Order of two Bloch levels at Γ in a body-centred cubic lattice with space group Im3̄m

A particle in the infinite continuum has H = −∇² + V, with

V = −0.1 C₁
C₁ = cos(x + y) + cos(x − y) + cyclic

Lengths are in units of a/2π and energies of (2πħ/a)²/2m, for a cube of side a. Reciprocal vectors G = (h, j, l) have integer entries with h + j + l even, and |G|² = h² + j² + l².

At Bloch vector k = (0, 0, 0), sector A is even under (x, y, z) → (−y, −x, z), and odd under (−x, y, z) and (−y, x, −z). Sector B is even under (x, y, −z), and odd under (x, −y, z) and (z, y, x). Bound their lowest levels, E_A and E_B, and Δ = E_B − E_A. “+ cyclic” adds the two images, under x → y → z → x, of all the terms before it in its sum.

Bounds are rounded outwards (lower ones down, upper ones up). Percentages, and bounds on Δ for this V, come from the printed numbers.

Term by term, V ≥ v = −(0.1×6) = −0.6.

Sector A has symmetrized waves of kinetic energy 2, 6, 6, …, of which eight are needed.

function | kinetic energy t | mean square
f₁ = sin x sin y | 2 | 1/4
f₂ = sin 2x sin y cos z + sin x sin 2y cos z | 6 | 1/4
f₃ = sin x sin y cos 2z | 6 | 1/8
f₄ = sin 2x sin 2y | 8 | 1/4
f₅ = sin 3x sin y + sin x sin 3y | 10 | 1/2
f₆ = sin 2x sin 2y cos 2z | 12 | 1/8
f₇ = sin 3x sin 2y cos z + sin 2x sin 3y cos z | 14 | 1/4
f₈ = sin 3x sin y cos 2z + sin x sin 3y cos 2z | 14 | 1/4

C₁f₁ = f₂ + (1/2) f₄
Vf₁ = −0.1 f₂ − 0.05 f₄
C₁f₂ = f₁ + (1/2) f₂ + f₃ + f₄ + (1/2) f₅ + f₆ + (1/2) f₇ + (1/2) f₈
Vf₂ = −0.1 f₁ − 0.05 f₂ − 0.1 f₃ − 0.1 f₄ − 0.05 f₅ − 0.1 f₆ − 0.05 f₇ − 0.05 f₈

So f₁ has energy θ = 2, and squared couplings (after normalization) w₂ = 0.1² = 0.01 and w₄ = 0.05² = 0.0025. Orthogonal to f₁ and f₂, H ≥ t + v ≥ 6 − 0.6 = 5.4. So E = 1.9969 is a lower bound if the Schur complement of H − E on f₁ and f₂ is nonnegative. Each other function lowers that by at most the product of its couplings over t + v − E, which leaves 1/4 × [[a, b], [b, c]], with
a = 0.0031 − 0.0025/5.4031 ≥ 0.00263
c = 3.9531 − 0.005/3.4031 − 0.01/5.4031 − 0.005/7.4031 − 0.005/9.4031 − 0.005/11.4031 ≥ 3.94813
|b| = |−0.1 − 0.005/5.4031| ≤ 0.10093
As a > 0 and ac ≥ b², E_A ≥ 1.9969. From above, f₁ + u f₂ has energy (2 − 0.2 u + 5.95 u²)/(1 + u²), and u = 0.025 gives E_A ≤ 1.9975.

Sector B starts at t = 2, 6, 8, …, of which six are needed.

function | t | mean square
g₁ = cos x sin y − sin y cos z | 2 | 1/2
g₂ = cos 2x sin y cos z − cos x sin y cos 2z | 6 | 1/4
g₃ = cos 2x sin 2y − sin 2y cos 2z | 8 | 1/2
g₄ = cos 3x sin y − sin y cos 3z | 10 | 1/2
g₅ = cos 3x sin 2y cos z − cos x sin 2y cos 3z | 14 | 1/4
g₆ = cos 3x sin y cos 2z − cos 2x sin y cos 3z | 14 | 1/4

C₁g₁ = −g₁ + g₂ + (1/2) g₃
Vg₁ = 0.1 g₁ − 0.1 g₂ − 0.05 g₃
C₁g₂ = (1/2) g₁ − (1/2) g₂ + (1/2) g₃ + (1/2) g₄ + (1/2) g₅ + (1/2) g₆
Vg₂ = −0.05 g₁ + 0.05 g₂ − 0.05 g₃ − 0.05 g₄ − 0.05 g₅ − 0.05 g₆

Here θ = 2 + 0.1 = 2.1, and w₂ = 0.1²/2 = 0.005 and w₃ = 0.05² = 0.0025. Keeping g₁ and g₂, with E = 2.0982 below 8 − 0.6:
a = 0.0018 − 0.0025/5.3018 ≥ 0.00132
c = 1.9759 − 0.0025/5.3018 − 0.0025/7.3018 − 0.0025/11.3018 ≥ 1.97486
|b| = |−0.05 − 0.0025/5.3018| ≤ 0.05048
As a > 0 and ac ≥ b², E_B ≥ 2.0982. From above, g₁ + u g₂ has energy (2.1 − 0.1 u + 3.025 u²)/(1 + 0.5 u²), and u = 0.025 gives E_B ≤ 2.0988.

So far 0.1007 ≤ Δ ≤ 0.1019, which already puts A lower. Now let P project on a sector's n functions of least kinetic energy, listed above or not. Ritz's upper bound ignores the rest. Schur's lower bound keeps the couplings to them, but lowers V to −0.6 among them. Aronszajn's lowers W = V + 0.6 ≥ 0 to WP(PWP)⁻¹PW, and also bounds the second level, which Temple's inequality needs.

sector | n | Ritz (upper) | Schur | Aronszajn | Temple | (upper − best lower)/splitting | time
A | 1 | 2.0000 | 1.9965 | 1.9966 | 1.9963 | 3.4% | 2 ms
A | 3 | 1.99747 | 1.99695 | 1.99696 | 1.99675 | 0.50% | 2 ms
A | 9 | 1.99700799 | 1.99700797 | 1.99700797 | 1.99700793 | 2.0×10⁻⁵% | 2 ms
B | 1 | 2.1000 | 2.0980 | 2.0980 | 2.0977 | 2.0% | 2 ms
B | 3 | 2.09828932 | 2.09828856 | 2.09828856 | 2.09828759 | 0.00075% | 2 ms
B | 8 | 2.09828863 | 2.09828860 | 2.09828860 | 2.09828856 | 3.0×10⁻⁵% | 2 ms

Hence 0.10128061 ≤ Δ ≤ 0.10128066, and A is lower. Among all the levels at this k (uncertified), E_A is shared by bands 6 to 8 and E_B is shared by bands 11 to 13.

First-order perturbation theory gives Δ = 0.1. Second order gives 2 − 0.01/4 − 0.0025/6 ≈ 1.997083 for A, which is provably too high, by about 0.074% of |Δ|. For B it gives 2.1 − 0.005/4 − 0.0025/6 ≈ 2.098333, which is provably too high, by about 0.044% of |Δ|.

With λV in place of V, the two unrounded second-order sums predict Δ ≈ 0.1 λ + 0.00125 λ².

λ | predicted | certified Δ
−1 | −0.0988 | [−0.0988, −0.0987]
0.25 | 0.0251 | [0.0250, 0.0251]
0.5 | 0.0503 | [0.0503, 0.0504]
1 | 0.101 | [0.101, 0.102]
2 | 0.205 | [0.205, 0.206]
4 | 0.420 | [0.422, 0.423]